Free energy of a mixed-spin Heisenberg cluster of seven sites

Quantum spins a, b, d, e, f, g of size 1/2 and c of size 2 have H = ΣJ S·S′ = 3 (a·d + a·e + b·d + b·e + f·g) + c·d + c·e + c·f + c·g. With ħ and Boltzmann's constant 1, bound F = −T ln Z at T = 1.

Bounds are rounded outwards (lower ones down, upper ones up), and the gaps between them come from the printed numbers.

There are 2⁶ × 5 = 320 states. With X = S(S + 1) = 3/4 and 6, the means mₙ of Hⁿ over them are m₁ = 0, m₂ = ΣJ²XX′/3 = (5×9×(3/4)² + 4×(3/4)×6)/3 = 231/16 and, with one triangle, cfg, m₃ = (2/3)ΣΠ(JX) − ΣJ³XX′/6 = (2/3)(81/8) − (1503/16)/6 = −285/32. Exact integer traces give the next ones as 147453/256, −291261/256, 137510115/4096, −975494247/8192.

Adding angular momenta, 3 d·(a + b) ≥ −3, 3 e·(a + b) ≥ −3, c·(d + e + f + g) ≥ −6 and 3 f·g ≥ −9/4, so H ≥ −57/4. Parallel spins give the ceiling 31/4.

Z/320 is the mean over the spectrum of φ(x) = exp(−x), whose derivatives alternate in sign. A Gauss, Radau or Lobatto rule replaces the spectrum by a few weighted nodes with the same first K moments. It fixes none, one or both of those two ends as nodes, and the others are the roots of an orthogonal polynomial. By Hermite's remainder it overestimates Z if it has a node at −57/4, and otherwise underestimates it.
K = 2: Radau gives (77/1160) φ(−57/4) + 0.9336 φ(77/76) ≈ 102501 + 0.3, so F ≥ −17.306.
   Radau gives (961/1192) φ(−231/124) + (231/1192) φ(31/4) ≈ 5.194 + 8×10⁻⁵, so F ≤ −7.415.
K = 3: Lobatto gives 0.0257812 φ(−57/4) + 0.8318 φ(−453/512) + 0.1424 φ(31/4) ≈ 39811 + 2 + 6×10⁻⁵, so F ≥ −16.361.
   Gauss, from the roots of 1232x² + 760x − 17787, gives 0.45955 φ(−4.1206) + 0.54045 φ(3.504) ≈ 28.307 + 0.016, so F ≤ −9.111.
K = 4: Radau, from the roots of 295408x² − 404776x − 3670221, gives 0.009579 φ(−57/4) + 0.5707 φ(−2.906) + 0.4197 φ(4.276) ≈ 14792 + 10 + 0.006, so F ≥ −15.371.
   Radau, from the roots of 82800x² + 370328x − 600693, gives 0.2567 φ(−5.737) + 0.6612 φ(1.265) + 0.08212 φ(31/4) ≈ 79.61 + 0.19 + 4×10⁻⁵, so F ≤ −10.147.
K = 5: Lobatto, from the roots of x² + 2.634x − 8.881, gives 0.0040437 φ(−57/4) + 0.3491 φ(−4.575) + 0.5781 φ(1.941) + 0.06876 φ(31/4) ≈ 6244 + 34 + 0.08 + 3×10⁻⁵, so F ≥ −14.514.
   Gauss, from the roots of x³ + 1.80592x² − 38.7813x − 17.1667, gives 0.14467 φ(−6.9975) + 0.6269 φ(−0.4359) + 0.2284 φ(5.628) ≈ 158.25 + 0.97 + 0.0008, so F ≤ −10.838.
K = 6: Radau, from the roots of x³ − 0.5218x² − 35.59x + 11.75, gives 0.001889 φ(−57/4) + 0.2142 φ(−5.876) + 0.6049 φ(0.3296) + 0.1790 φ(6.068) ≈ 2917 + 76 + 0.4 + 0.0004, so F ≥ −13.773.
   Radau, from the roots of x³ + 6.8767x² − 16.102x − 53.954, gives 0.080480 φ(−8.0446) + 0.4832 φ(−2.071) + 0.3843 φ(3.239) + 0.05205 φ(31/4) ≈ 250.8 + 3.8 + 0.02 + 2×10⁻⁵, so F ≤ −11.308.

Twenty traces took 0.02 s. Gaps are relative to −T ln 320 − F, which is 5.87 at the last row's midpoint, and some odd K are skipped.
K | F ≥ | F ≤ | gap
6 | −13.773 | −11.308 | 42%
7 | −12.891 | −11.486 | 24%
8 | −12.311 | −11.587 | 12%
9 | −11.866 | −11.617 | 4.2%
10 | −11.716 | −11.631 | 1.4%
12 | −11.6425 | −11.6361 | 0.11%
14 | −11.63690 | −11.63656 | 0.0058%
16 | −11.636597 | −11.636584 | 0.00022%
17 | −11.6365862 | −11.6365851 | 1.9×10⁻⁵%
For the lower bound at K = 6, the bond-by-bond floor −69/4 gives −15.479, and the floor −9.41 from a certified diagonalization gives −11.778.

The susceptibility has χT = tr M²e^(−H/T)/Z, with M = ΣSᶻ. The same rules bound that trace, on the spectrum weighted by M², and it is divided by the opposite bound on Z. The mean of M² over all states is ΣX/3 = 7/2, that of M²H is (2/9)ΣJXX′ = 47/8, and higher powers of H give 1919/32, 25967/128, 1245383/512, 18367967/2048. With K = 12:
T | F ≥ | F ≤ | χT ≥ | χT ≤
4 | −24.932 | −24.931 | 2.351 | 2.352
2 | −15.140 | −15.139 | 1.796 | 1.797
1 | −11.643 | −11.636 | 1.54 | 1.57
1/2 | −11.10 | −10.41 | 0.39 | 8.01
1/4 | −12.61 | −9.87 | 2×10⁻⁵ | no useful bound